Choosing N-representability conditions beyond P, Q and G: 6 electrons in 8 orbitals of VCH₂⁻ with its V–C bond stretched to 2.20 Å

VCH₂⁻, with its V–C bond stretched from 1.88 to 2.20 Å. It lies in the yz plane. Bond lengths in Å: C–H4 1.09. We keep 6 electrons in 8 localized ROHF/def2-SVP orbitals of the triplet, and freeze the other 26. Filled in the mean field: 1 = σ(C–H4), 2 = πx(V–C). Half filled: 3 = dxy(V), 4 = dyz(V). Empty: 5 = πx*(V–C), 6 = dx²−y²(V), 7 = dz²(V), 8 = σ*(C–H4).

H = Σ h_pq E_pq + ½ Σ (pq|rs)(E_pq E_rs − δ_qr E_ps), where E_pq = a_p†a_q + b_p†b_q, and a and b annihilate up and down electrons. Our bounds are for this finite model, defined by these rounded integrals, with h_pq = h_qp, (pq|rs) = (qp|rs) = (rs|pq) and all others zero. Repulsion integrals under 4 were replaced by their mean field. All energies are in millihartree.
h11 = −2170, h22 = −1839, h33 = −2162, h44 = −2164, h55 = −1943, h66 = −2088, h77 = −2071, h88 = −1319, h14 = −9, h17 = 36, h18 = −154, h25 = −165, h48 = 10, h67 = −8, h68 = −7, h78 = 26
(11|11) = 682, (11|22) = 330, (11|33) = 192, (11|44) = 198, (11|55) = 324, (11|66) = 192, (11|77) = 219, (11|88) = 628, (22|22) = 381, (22|33) = 386, (22|44) = 388, (22|55) = 406, (22|66) = 375, (22|77) = 386, (22|88) = 336, (33|33) = 763, (33|44) = 702, (33|55) = 491, (33|66) = 690, (33|77) = 638, (33|88) = 197, (44|44) = 760, (44|55) = 492, (44|66) = 661, (44|77) = 664, (44|88) = 204, (55|55) = 472, (55|66) = 472, (55|77) = 482, (55|88) = 335, (66|66) = 684, (66|77) = 605, (66|88) = 197, (77|77) = 649, (77|88) = 228, (88|88) = 633
(12|12) = 17, (15|15) = 18, (18|18) = 149, (23|23) = 10, (24|24) = 10, (25|25) = 161, (26|26) = 10, (27|27) = 9, (28|28) = 11, (34|34) = 30, (35|35) = 17, (36|36) = 15, (37|37) = 29, (45|45) = 17, (46|46) = 29, (47|47) = 17, (56|56) = 15, (57|57) = 15, (58|58) = 14, (67|67) = 28, (78|78) = 4
(11|14) = −16, (11|17) = 9, (11|25) = −121, (11|48) = 9, (11|78) = −7, (22|17) = −6, (22|18) = 59, (22|25) = 4, (22|48) = −4, (22|67) = −7, (33|14) = 12, (33|17) = −16, (33|18) = 22, (33|25) = 201, (33|48) = −18, (33|67) = 6, (44|14) = 13, (44|17) = −17, (44|18) = 24, (44|25) = 198, (44|48) = −20, (44|67) = 13, (55|14) = 4, (55|17) = −9, (55|18) = 67, (55|25) = 54, (55|48) = −8, (55|67) = −10, (66|14) = 11, (66|17) = −15, (66|18) = 22, (66|25) = 188, (66|48) = −16, (77|14) = 11, (77|17) = −17, (77|18) = 34, (77|25) = 168, (77|48) = −16, (88|14) = −14, (88|17) = 9, (88|18) = 5, (88|25) = −123, (88|48) = 9
(12|15) = −17, (12|28) = 11, (12|58) = −13, (14|18) = 4, (14|25) = 7, (15|28) = −12, (15|58) = 14, (17|18) = −4, (17|25) = −8, (18|25) = −37, (18|48) = −5, (18|78) = 6, (23|35) = 13, (23|46) = 8, (24|37) = 8, (24|45) = 12, (25|48) = −9, (25|67) = −4, (26|34) = −7, (26|56) = 11, (26|57) = 4, (27|34) = −5, (27|56) = 4, (27|57) = 7, (28|58) = −12, (34|56) = −9, (34|57) = −7, (35|46) = 10, (35|47) = −4, (37|45) = 10, (46|47) = −6, (56|57) = 4

How cheaply can we bound the energy E of the lowest triplet to within 1.5? The variational 2-RDM (two-electron reduced density matrix) lower bound, or bootstrap, is a semidefinite program. Its unknowns are the one- and two-body moments (expectation values), and it minimizes ⟨H⟩ under conditions that the true state meets. The moments that it finds, the minimizer, need not be those of any state. They can be taken real, and averaged over spin rotations and the changes of orbitals' signs that leave H unchanged. For an open shell, averaging over rotations makes the program smaller but the bound weaker. We start with the sum rules ⟨N⟩ = 6, ⟨E_pq N⟩ = 6⟨E_pq⟩ and ⟨S²⟩ = 2, and with ⟨O†O⟩ ≥ 0 for every O that removes two electrons (the P condition), adds two (Q) or moves one (G). At each step we try further conditions, going on to larger ones, up to a limit, if none gains much. We shortlist them by their results, and from that list keep the cheapest that meets the target, or else the cheapest that gains at least three quarters as much as the best.

For orbital 1, say, α1 = a1†a1, β1 = b1†b1, α1′ = 1 − α1, n1 = E11, m1 = 2 − n1, q1 = n1 − 1, S1 is its spin, and z1, s1 and d1 project on zero, single and double occupation. A configuration lists the number of electrons in each orbital. The upper bound comes from a truncated configuration-interaction (CI) trial state, here CI with a fixed number of electrons in each group of orbitals (2 in {1,8}, 2 in {2,5}, 1 in {3}, 1 in {4}, 0 in {6}, 0 in {7}), at −7125.41. Its main configurations, with their weights rounded down, are 22110000 63.4%, 21111000 19.2%, 20112000 16.4%, 02110002 0.47%, 11111001 0.17%, 01111002 0.14%. We build several such states with the help of full CI, which is affordable here, and pick one with a small error. Full CI also guides the search, by showing how much is left to gain. Numbers are computed in floating point unless they are called proved. Proved bounds are rounded outwards. Unproved energies and gains can be off by 1 in their last digit, as we round them so that they add up. Working uses the printed numbers, an expectation value given without working uses the unrounded moments, and a 0 may be a small number rounded.

Step 1. P, Q and G give −7144.68, which leaves a gap of 19.27. We show a few of the moments, rounded, in units of 10⁻³. We mostly pick ones that differ a lot from the trial state's, or that a test below depends on.
moment | meaning | trial state | minimizer
d6 | dx²−y²(V) doubly occupied | 0 | 2
n5 | electrons in πx*(V–C) | 527 | 389
n6 | electrons in dx²−y²(V) | 0 | 574
q3n6 | excess electrons in dxy(V) times electrons in dx²−y²(V) | 0 | −353
S2·S6 | spin correlation of πx(V–C) and dx²−y²(V) | 0 | −161
E52 | an electron from πx(V–C) to πx*(V–C) | 50 | −79
E52m2 | an electron from πx(V–C) to πx*(V–C), times holes in πx(V–C) | −52 | −117
Against the trial state, the minimizer changes the terms of H that move no electrons by +26.0. Among the others, it saves most on moving an electron from πx(V–C) to πx*(V–C) (−28.4).

Erdahl's T1 condition is ⟨O†O + OO†⟩ ≥ 0 for any sum O of products of three annihilators. The three-body terms cancel. T2 is like T1, but for products of a creator followed by two annihilators. The negative eigenvalues of the whole T1 matrix, over spin orbitals, add up to −362 in those units, with most weight on products of the orbitals 225 (17%), 246 (13%), 245 (9%) and 128 (8%). Those of T2 add up to −4491, led by 5†25 (5%), 6†25 (3%), 5†26 (3%) and 3†25 (3%).

To find the numbered tests, we scan thousands of simple inequalities at the minimizer, and pick a few that it breaks, favouring short ones with a large estimated gain. For contrast, we sometimes add one that it meets.

(1) This tests the amplitude for moving an electron from πx(V–C) to πx*(V–C) with the T1 operators u = a2b2a5 and v = a2a5b5, writing (u,v) for ⟨u†v + vu†⟩.
(u,u) = ⟨α2β2α5 + α2′β2′α5′⟩ = ⟨α5 + α2′β2′ − α2′α5 − β2′α5⟩ = 195 + 177 − 192 − 193 = −13, which is already impossible
(v,v) = ⟨α2α5β5 + α2′α5′β5′⟩ = ⟨α2′ − α2′α5 − α2′β5 + α5β5⟩ = 334 − 192 − 193 + 160 = 109
(u,v) = ⟨b5†b2α2′ − b5†b2α5⟩ = −59 − (−11) = −48
For O = 2u + v, (O,O) = 4(−13) + 109 + 4(−48) = −135, which is impossible. The trial state gives 0.

(2) X = q3 + n6, the electrons in dxy(V) and dx²−y²(V) less 1, takes integer values, so X² ≥ X.
⟨X⟩ = ⟨q3 + n6⟩ = −255 + 574 = 319
⟨X²⟩ = ⟨1 + n6 − s3 + 2 d6 + 2 q3n6⟩ = 1000 + 574 − 745 + 2(2) + 2(−353) = 127
⟨½X(X − 1)⟩ = ½(127) − ½(319) = −96, which is impossible. The trial state gives 0.

Braces limit O to some orbitals. Three sets in braces give the orbitals for each of O's three factors. Doublet or quartet limits O to that spin. We can ask that a few orbitals have a positive reduced density matrix, with only the electron numbers and spins that the other orbitals can complete. Its higher moments are new unknowns, shared with any other condition on those orbitals.
A condition's cost is its number of Lagrange multipliers: one for an equation or inequality, and r(r + 1)/2 for each spin block with r rows, which makes 6304 for P, Q and G. Its least eigenvalue is that of its matrix at the current minimizer, in the moments' units, with a row for each distinct product of operators. Its gain is the rise in the bound when we add it and solve again. A density matrix has a row for each allowed state. Higher moments are chosen to make the least eigenvalue as large as possible, even where kept conditions share them.
To search for good orbitals for a type of condition, we estimate the gains of many choices, solve with up to three of the most promising, and list the best. Other candidates may just take the orbitals of a numbered test. In all we solve with 12 conditions, and list 7.
condition | cost | least eigenvalue | gain
density matrix of {3,6} | 15 | −12 | 2.12
T2 on {4,8} | 39 | −3.2 | 0.03
(1) for every choice of orbitals | 56 | – | 1.05
density matrix of {2,3,5} | 104 | −3.0 | 2.06
quartet T1 on {1,2,4,6,7,8} | 210 | −4.7 | 0.33
T1 on {1,2,5,8} | 220 | −31 | 2.72
doublet T2 on {4,6,7}†{2,3,5}{2,3,5} | 378 | −65 | 1.38
We keep the density matrix of {3,6}, and the gap falls to 17.15.

Step 2.
moment | meaning | trial state | minimizer
n5 | electrons in πx*(V–C) | 527 | 400
n6 | electrons in dx²−y²(V) | 0 | 532
s3 | dxy(V) singly occupied | 1000 | 745
S4·S8 | spin correlation of dyz(V) and σ*(C–H4) | 0 | −7
E52 | an electron from πx(V–C) to πx*(V–C) | 50 | −61

The negative eigenvalues of T1 add up to −398, led by 246 (13%), 225 (12%), 245 (11%) and 128 (8%). Those of T2 add up to −4093, led by 5†25 (5%), 4†26 (3%), 6†25 (3%) and 5†35 (3%).

(3) Let F be the part of H on σ(C–H4) and dxy(V), with the mean field of electrons outside (2 in orbital 2, 1 in orbital 4), which makes h11 = −1329, h33 = −713 and h13 = 0.
Diagonalizing it for each number of electrons and spin that can occur there, and rounding down to eighths, shows that F is at least: (0, 0) 0, (1, ½) −1329, (2, 0) −1976, (2, 1) −1850, (3, ½) −2305, (4, 0) −1871.
With X = n1 + n3 − 3 and T = S1 + S3, it follows that F ≥ L = −2184 + 52 X + 260 X² − 162 T². This is a subsystem constraint.
As plain numbers, the minimizer has ⟨F⟩ = −2202.43, ⟨X⟩ = −0.2753, ⟨X²⟩ = 0.3206 and ⟨T²⟩ = 0.5542, so ⟨F − L⟩ = −2202.43 + 2184 − 52(−0.2753) − 260(0.3206) + 162(0.5542) = 2.31, so it holds. The trial state gives 5.94.

(4) The spin of dyz(V) can couple to σ*(C–H4) only while that holds one electron, and S4·S8 is −¾ in a singlet and ¼ in a triplet. So S4·S8 ≥ −¾ s8.
⟨¾ s8 + S4·S8⟩ = ¾(1) + (−7) = −6.25, which is impossible. The trial state gives 1.1.

(5) X = m2 − n5, or 2 less the electrons in πx(V–C) and πx*(V–C), takes integer values, so X² ≥ X.
⟨X⟩ = ⟨m2 − n5⟩ = 638 − 400 = 238
⟨X²⟩ = ⟨m2 + n5 + 2 z2 + 2 d5 − 2 m2n5⟩ = 638 + 400 + 2(185) + 2(167) − 2(788) = 166
⟨½X(X − 1)⟩ = ½(166) − ½(238) = −36, which is impossible. The trial state gives 0.

We solve with 22 conditions, and list 12. From a long list like this one we also drop some at random, but never the best of all.
condition | cost | least eigenvalue | gain
density matrix of {2,5} | 15 | −6.0 | 0.71
density matrix of {1,3} | 15 | −0.37 | 0.01
density matrix of {4,8} | 15 | −1.1 | 0.04
T1 on {2,5,7} | 37 | −24 | 1.04
(4) for every choice of orbitals | 56 | – | 0.24
density matrix of {2,4,5} | 104 | −4.1 | 2.06
doublet T2 on {4,6,7}†{5}{2,3,5} | 120 | −41 | 0.37
T2 on {2,4,5} | 423 | −46 | 0.41
T1 on {2,5,8}{1,2,5,8}{1,2,7,8} | 685 | −25 | 3.19
T1 on {1,2,5,7,8} | 875 | −25 | 3.23
density matrix of {2,3,4,5} | 879 | −1.2 | 3.83
quartet T2 on {1,2,3,4,5,7,8}†{1,5,8}{2,5,8} | 903 | −4.8 | 1.06
We keep T1 on {2,5,8}{1,2,5,8}{1,2,7,8}, and the gap falls to 13.96.

Step 3.
moment | meaning | trial state | minimizer
n6 | electrons in dx²−y²(V) | 0 | 506
s3 | dxy(V) singly occupied | 1000 | 728
z1 | σ(C–H4) empty | 7 | 8
S1·S4 | spin correlation of σ(C–H4) and dyz(V) | 0 | −7
E52 | an electron from πx(V–C) to πx*(V–C) | 50 | −37

The negative eigenvalues of T1 add up to −363, led by 246 (14%), 245 (13%), 266 (9%) and 226 (7%). Those of T2 add up to −4054, led by 5†25 (4%), 5†26 (4%), 2†24 (4%) and 2†25 (3%).

(6) The spin of σ(C–H4) can't pair fully with πx(V–C) and dyz(V) at once. They have spin j ≤ 1, and its product with a spin ½ is at least −(j + 1)/2. So S1·(S2 + S4) ≥ −s1.
⟨s1 + S1·S2 + S1·S4⟩ = 3 + (−2) + (−7) = −6, which is impossible. The trial state gives 0.4.

We solve with 12 conditions, and list 7.
condition | cost | least eigenvalue | gain
(6) alone | 1 | – | 0.04
(6) for every choice of orbitals | 168 | – | 0.10
doublet T2 on {4,6,7}†{2,5}{2,3,5} | 300 | −58 | 1.14
T2 on {4,6,7}†{2,5}{2,3,5} | 345 | −58 | 1.14
T2 on {2,4,5} | 423 | −60 | 0.39
quartet T1 on {1,2,4,5,6,7,8} | 630 | −4.6 | 0.38
density matrix of {2,3,4,5} | 879 | −1.6 | 3.02
We keep the density matrix of {2,3,4,5}, and the gap falls to 10.94.

Step 4. The unit is now 10⁻⁴.
moment | meaning | trial state | minimizer
n6 | electrons in dx²−y²(V) | 0 | 5889
s3 | dxy(V) singly occupied | 10000 | 6515
S1·S4 | spin correlation of σ(C–H4) and dyz(V) | −4 | −86
S4·S8 | spin correlation of dyz(V) and σ*(C–H4) | −3 | −82
E52 | an electron from πx(V–C) to πx*(V–C) | 503 | −486
Against the trial state, the minimizer changes the terms of H that move no electrons by +27.8. Among the others, it saves most on moving an electron from πx(V–C) to πx*(V–C) (−27.3).

The negative eigenvalues of T1 add up to −2584, led by 244 (15%), 128 (12%), 168 (11%) and 346 (9%). Those of T2 add up to −23236, led by 4†36 (3%), 6†25 (3%), 3†25 (2%) and 4†25 (2%).

(7) X = α1′ + β4 − α8 takes integer values, so X(X − 1) ≥ 0.
⟨½X(X − 1)⟩ = ⟨α8 + α1′β4 − α1′α8 − β4α8⟩ = 97 + 16 − 90 − 73 = −50, which is impossible. The trial state gives 2.9.

(8) W = 2 S1·S4 + S1·S3 vanishes unless σ(C–H4) has an unpaired electron. If only orbital 4 has one too, W ≥ −3/2, and if only 3 has, W ≥ −¾. If both have, W is ¾ in the quartet and −¾ ± ½√3 in the doublets. So, rounding down, W ≥ −(13/8) s1.
⟨(13/8) s1 + 2 S1·S4 + S1·S3⟩ = (13/8)(34) + 2(−86) + (−26) ≈ −143, which is impossible. The trial state gives 18.5.

T2′ extends T2 by letting each of its two squares add its own single annihilators, on any of the same orbitals, to O.
We solve with 29 conditions, and list 12.
condition | cost | least eigenvalue | gain
density matrix of {1,4,8} | 104 | −3.3 | 0.24
(7) for every choice of orbitals | 168 | – | 0.20
doublet T2 on {4,6,7}†{2,5}{2,3,5} | 300 | −230 | 0.37
(8) for every choice of orbitals | 336 | – | 0.15
T2 on {1,4,8} | 423 | −53 | 0.19
T2 on {4,6,7,8}†{2,3,5}{2,3,5} | 744 | −259 | 0.57
T1 on {1,2,4,5,8} | 875 | −53 | 0.64
density matrix of {2,3,4,6} | 879 | −15 | 1.64
T1 on {1,2,4,5,6,8} | 2695 | −54 | 0.93
doublet T2 on {3,4,6,7}†{2,3,4}{2,3,5,6,7} | 5460 | −836 | 1.15
T2′ on {2,3,4,5,6,7}†{2,3,5,6}{2,3,4,5,6} | 14076 | −1035 | 3.61
all of T1 | 15792 | −344 | 1.92
We keep T2′ on {2,3,4,5,6,7}†{2,3,5,6}{2,3,4,5,6}, and the gap falls to 7.33.

Step 5.
moment | meaning | trial state | minimizer
n6 | electrons in dx²−y²(V) | 0 | 5252
s3 | dxy(V) singly occupied | 10000 | 7721
S1·S6 | spin correlation of σ(C–H4) and dx²−y²(V) | 0 | −116
S3·S8 | spin correlation of dxy(V) and σ*(C–H4) | −3 | −123
E52 | an electron from πx(V–C) to πx*(V–C) | 503 | −724

The negative eigenvalues of T1 add up to −1710, led by 168 (24%), 128 (21%), 138 (12%) and 148 (12%). Those of T2 add up to −6968, led by 4†18 (7%), 3†18 (6%), 2†18 (6%) and 1†12 (5%).

(9) While σ*(C–H4) holds one electron, the other orbitals have spin ½ or 3/2, to make 1 in all. Then S8·S = ½(S² + S8² − (S − S8)²) is 1 or −½. So S8·S ≥ −½ s8.
⟨S8·S⟩ = ⟨¾ s8 + S1·S8 + S2·S8 + S3·S8 + S4·S8 + S5·S8 + S6·S8 + S7·S8⟩ = ¾(33) + 0 + (−2) + (−123) + (−103) + (−19) + (−84) + (−4) ≈ −310
⟨½ s8 + S8·S⟩ = ½(33) + (−310) = −293.5, which is impossible. The trial state gives 5.2.

(10) The spin of dx²−y²(V) can couple to σ(C–H4) only while that holds one electron. So S1·S6 ≥ −¾ s1.
⟨¾ s1 + S1·S6⟩ = ¾(32) + (−116) = −92, which is impossible. The trial state gives 14.6.

condition | cost | least eigenvalue | gain
(9) alone | 1 | – | 0.19
(10) alone | 1 | – | 0.04
(9) for every choice of orbitals | 8 | – | 0.48
density matrix of {1,6} | 15 | −15 | 0.04
quartet T1 | 1596 | −88 | 1.09
T2 on {1,2,4,5,8} | 9150 | −77 | 1.02
all of T1 | 15792 | −88 | 1.81
T2 on {1,2,3,4,5,8}†{4,8}{1,2,3,4,5,6,7} | 16284 | −78 | 1.18
T2′ on {2,3,4,5,8}†{1,4,7,8}{2,5,6,7,8} | 22961 | −81 | 1.35
T2′ on {1,2,4,5,6,8} | 30201 | −114 | 1.67
We keep all of T1, and the gap falls to 5.52.

Step 6.
moment | meaning | trial state | minimizer
n5 | electrons in πx*(V–C) | 5269 | 4529
n6 | electrons in dx²−y²(V) | 0 | 5082
s3 | dxy(V) singly occupied | 10000 | 7734
m2n7 | holes in πx(V–C) times electrons in dz²(V) | 0 | 680
E52 | an electron from πx(V–C) to πx*(V–C) | 503 | −628

The whole T1 matrix has hardly any negative part. The negative eigenvalues of T2 add up to −1752, led by 4†18 (15%), 6†47 (7%), 2†18 (6%) and 8†48 (6%).

(11) X = m2 − q4 − n5 − n7, or 3 less the electrons in πx(V–C), dyz(V), πx*(V–C) and dz²(V), takes integer values, so X² ≥ X.
⟨X⟩ = ⟨m2 − q4 − n5 − n7⟩ = 2852
⟨X²⟩ = ⟨1 + m2 + n5 + n7 + 2 z2 − s4 + 2 d5 + 2 d7 − 2 m2q4 − 2 m2n5 − 2 m2n7 + 2 q4n5 + 2 q4n7 + 2 n5n7⟩ = 2753
⟨½X(X − 1)⟩ = ½(2753) − ½(2852) = −49.5, which is impossible. The trial state gives 0.

A triangle inequality says that the probabilities of an occupation pattern on three spin orbitals and of its opposite have a nonnegative sum.
We solve with 8 conditions, and list 7.
condition | cost | least eigenvalue | gain
(11) alone | 1 | – | 0.05
density matrix of {1,2,4,8} | 879 | −0.59 | 0.24
density matrix of {2,4,5,7} | 879 | −0.14 | 0.06
all triangle inequalities | 1120 | −26 | 0.09
quartet T1 | 1596 | 0 | 0.00
doublet T2 on {1,2,3,4,5,6,7}†{2,3,4,5,6}{2,3,4,5,6,7} | 30135 | −118 | 0.93
T2′ on {1,2,4,5,6,8} | 30201 | −43 | 0.35
The last addition has cut the gain of quartet T1 from 1.09 to 0.00. We keep doublet T2 on {1,2,3,4,5,6,7}†{2,3,4,5,6}{2,3,4,5,6,7}, and the gap falls to 4.59.

Step 7.
moment | meaning | trial state | minimizer
n6 | electrons in dx²−y²(V) | 0 | 4589
s3 | dxy(V) singly occupied | 10000 | 8018
m1n7 | holes in σ(C–H4) times electrons in dz²(V) | 0 | 79
m1n8 | holes in σ(C–H4) times electrons in σ*(C–H4) | 316 | 338
E52 | an electron from πx(V–C) to πx*(V–C) | 503 | −390
Against the trial state, the minimizer changes the terms of H that move no electrons by +23.6. Among the others, it saves most on moving an electron from πx(V–C) to πx*(V–C) (−29.3).

The whole T1 matrix has hardly any negative part. The negative eigenvalues of T2 add up to −820, led by 4†18 (19%), 2†18 (12%), 3†18 (7%) and 5†18 (7%).

(12) X = n7 + n8 − m1, the electrons in σ(C–H4), dz²(V) and σ*(C–H4) less 2, takes integer values, so X² ≥ X.
⟨X⟩ = ⟨n7 + n8 − m1⟩ = 337 + 186 − 189 = 334
⟨X²⟩ = ⟨m1 + n7 + n8 + 2 z1 + 2 d7 + 2 d8 − 2 m1n7 − 2 m1n8 + 2 n7n8⟩ = 189 + 337 + 186 + 2(79) + 2(3) + 2(76) − 2(79) − 2(338) + 2(46) = 286
⟨½X(X − 1)⟩ = ½(286) − ½(334) = −24, which is impossible. The trial state gives 0.

condition | cost | least eigenvalue | gain
(12) alone | 1 | – | 0.05
quartet T1 | 1596 | 0 | 0.00
T2 on {1,2,3,4,5,7,8}†{1,8}{1,2,3,4,5,8} | 11886 | −25 | 0.16
doublet T2 on {1,2,4,5,7,8}†{1,2,5,8}{1,2,3,4,5,7,8} | 28920 | −25 | 0.13
T2′ on {1,2,4,5,6,8} | 30201 | −35 | 0.27
We keep T2′ on {1,2,4,5,6,8}, and the gap falls to 4.32.

In one more step we solve with 5 conditions, but the one that we would keep narrows the gap by only 2%. We stop without it.

These seven additions cost 91783, and fall short of the target. Leaving out each addition in turn would lose 0.23, 0.00, 0.85, 0.34, 0.42, 0.85 and 0.27. For comparison, P, Q and G would leave 13.65 with all of T1 at a cost of 15792, or 4.79 with all of T2′ at a cost of 164856.

For the member of the multiplet with Sz = S, which S₊ annihilates, instead of the average over rotations, P, Q and G alone would cost 18200 and leave an energy gap of 11.20.

For the conditions that we kept, the Lagrange multipliers write H as a constant plus terms with nonnegative expectation values (a sum-of-squares certificate, too long to print). Rounding them and the trial state, checking in exact arithmetic and rounding the result outwards proves −7129.73 ≤ E ≤ −7125.40.
Evaluating the certificate in the trial state shows where the remaining gap is, rounded so as to add up: 0.20 in P, 0.08 in Q, 0.28 in G, 0.11 in the density matrix of {2,3,4,5}, 0.65 in T2′ on {2,3,4,5,6,7}†{2,3,5,6}{2,3,4,5,6}, 0.45 in all of T1, 2.35 in doublet T2 on {1,2,3,4,5,6,7}†{2,3,4,5,6}{2,3,4,5,6,7} and 0.20 in T2′ on {1,2,4,5,6,8}. The other conditions have under 0.01 each. Full CI gives −7126.05, so 0.64 of the gap is the trial state's own error.